The mixture A₄B₄C₂ in a one-dimensional trap, with Gaussian forces

Four bosons A of mass 3, four bosons B of mass 3 and two bosons C of mass 4 move in ℝ, each with p²/2m + ½mx² (ħ = ω = 1). A pair at distance r has V = 0.2 exp(−r²) for AA, V = −0.6 exp(−r²) for AB, V = 0.4 exp(−r²) for AC, V = −0.4 exp(−r²) for BB, V = −0.8 exp(−r²) for BC and V = −0.4 exp(−r²) for CC. E is the ground-state energy.

Bounds, including those on the pairs' levels, are rounded outwards (lower ones down, upper ones up). The gap and percentages come from the printed numbers.

The total mass is 12 + 12 + 8 = 32. Post's identity makes H − 1/2 a sum of pair terms ½wp² + ½kr² + V, with k = mm′/32 and w = (m + m′)²/(32mm′). Bazley's projection certifies their levels.
pair | number | k | w | √(wk) | first order | level ≥
AA | 6 | 9/32 | 1/8 | 0.1875 | 0.0938 + 0.1549 | 0.2420
AB | 16 | 9/32 | 1/8 | 0.1875 | 0.0938 − 0.4648 | −0.4029
AC | 8 | 3/8 | 49/384 | 0.2188 | 0.1094 + 0.3179 | 0.4037
BB | 6 | 9/32 | 1/8 | 0.1875 | 0.0938 − 0.3098 | −0.2322
BC | 8 | 3/8 | 49/384 | 0.2188 | 0.1094 − 0.6358 | −0.5676
CC | 1 | 1/2 | 1/8 | 0.2500 | 0.1250 − 0.3266 | −0.2114
So E ≥ 0.5 + 6 × 0.2420 − 16 × 0.4029 + 8 × 0.4037 − 6 × 0.2322 − 8 × 0.5676 − 0.2114 = −7.4102.

The internal kinetic energy of A₄, B₄ and C₂ can be reshared, since any normalized mix of pᵢ − P/N, pⱼ − P′/N′ and two species' relative momentum is conjugate to r, with P and P′ their total momenta. A share s from N bosons of total mass M gives like pairs w = 4s/M, and n unlike pairs √w = Σ√(s(N − 1)²/Mn) + √((M + M′)²/32MM′n). A gives 0.068 (was 3/8) to AA, 0.892 (was 3/8) to AB and 0.04 (was 1/4) to AC; B gives 0.396 (was 3/8) to AB, 0.317 (was 3/8) to BB and 0.287 (was 1/4) to BC; C gives 0.044 (was 3/8) to AC, 0.704 (was 3/8) to BC and 0.252 (was 1/4) to CC (1.1 s to optimize).
pair | w, rounded down | √(wk) | first order | level ≥
AA | 0.068 × 1/3 ≥ 0.022666 | 0.07984 | 0.0399 + 0.1765 | 0.2088
AB | [√(0.892 × 3/64) + √(0.396 × 3/64) + √(1/128)]² ≥ 0.18413 | 0.2276 | 0.1138 − 0.4461 | −0.3651
AC | [√(0.04 × 3/32) + √(0.044 × 1/64) + √(25/1536)]² ≥ 0.046240 | 0.13168 | 0.0658 + 0.3441 | 0.3811
BB | 0.317 × 1/3 ≥ 0.10566 | 0.1724 | 0.0862 − 0.3150 | −0.2446
BC | [√(0.287 × 3/32) + √(0.704 × 1/64) + √(25/1536)]² ≥ 0.15720 | 0.2428 | 0.1214 − 0.6233 | −0.5442
CC | 0.252 × 1/2 ≥ 0.12600 | 0.2510 | 0.1255 − 0.3264 | −0.2107
Now E ≥ 0.5 + 6 × 0.2088 − 16 × 0.3651 + 8 × 0.3811 − 6 × 0.2446 − 8 × 0.5442 − 0.2107 = −7.0719.

From above take exp(−½Σar²), with a = 0.23 for AA, 0.52 for AB, 0.24 for AC, 0.47 for BB, 0.72 for BC and 0.77 for CC. A pair has ⟨r²⟩ = (1/2)R and ⟨exp(−r²)⟩ = (1 + R)^(−1/2), where R is its resistance in a network of conductances a. Modes within A have stiffness 4 × 0.23 + 4 × 0.52 + 2 × 0.24 = 3.48, within B have stiffness 4 × 0.52 + 4 × 0.47 + 2 × 0.72 = 5.4 and within C have stiffness 4 × 0.24 + 4 × 0.72 + 2 × 0.77 = 5.38. Energies are rounded up.
pair | R | (1/4)a(1/m + 1/m′) | (1/4)kR | ⟨V⟩ | all such pairs
AA | 2/3.48 ≈ 0.5747 | 0.03834 | 0.04041 | 0.15938 | 1.42878
AB | (3/4)/3.48 + (3/4)/5.4 + 1/9.760 ≈ 0.4569 | 0.08667 | 0.03213 | −0.49709 | −6.05264
AC | (3/4)/3.48 + (1/2)/5.38 + 1/5.324 ≈ 0.4963 | 0.03500 | 0.04653 | 0.32701 | 3.26832
BB | 2/5.4 ≈ 0.3704 | 0.07834 | 0.02605 | −0.34169 | −1.42380
BC | (3/4)/5.4 + (1/2)/5.38 + 1/7.320 ≈ 0.36844 | 0.10500 | 0.03455 | −0.68387 | −4.35456
CC | 2/5.38 ≈ 0.37175 | 0.09625 | 0.04647 | −0.34152 | −0.19880
With the centre of mass, E ≤ −6.8327.

So −7.0719 ≤ E ≤ −6.8327. The gap 0.2392 is 1.2% of the trial state's Σ|⟨V⟩| = 19.4, and resharing closed 59% of Post's. Gaussians of the unrounded widths overshoot the reshared levels by totals of 0.0051 for AA, 0.0143 for AB, 0.1259 for AC, 0.0017 for BB, 0.0124 for BC and 0.0004 for CC, leaving 0.0794 for the trial state's extra kinetic energy and rounding. Attraction wins, as E is below the free 5. Without the trap this state has internal energy −8.940 or less, so some of the atoms bind by themselves.

Changing only AB gives:
V for AB | A's share to AB | Post | reshared | upper
0.6 exp(−r²) | 0.537 | 6.551 | 6.744 | 7.734
−0.3 exp(−r²) | 0.811 | −3.337 | −3.112 | −2.910
−1.2 exp(−r²) | 0.952 | −15.863 | −15.244 | −14.946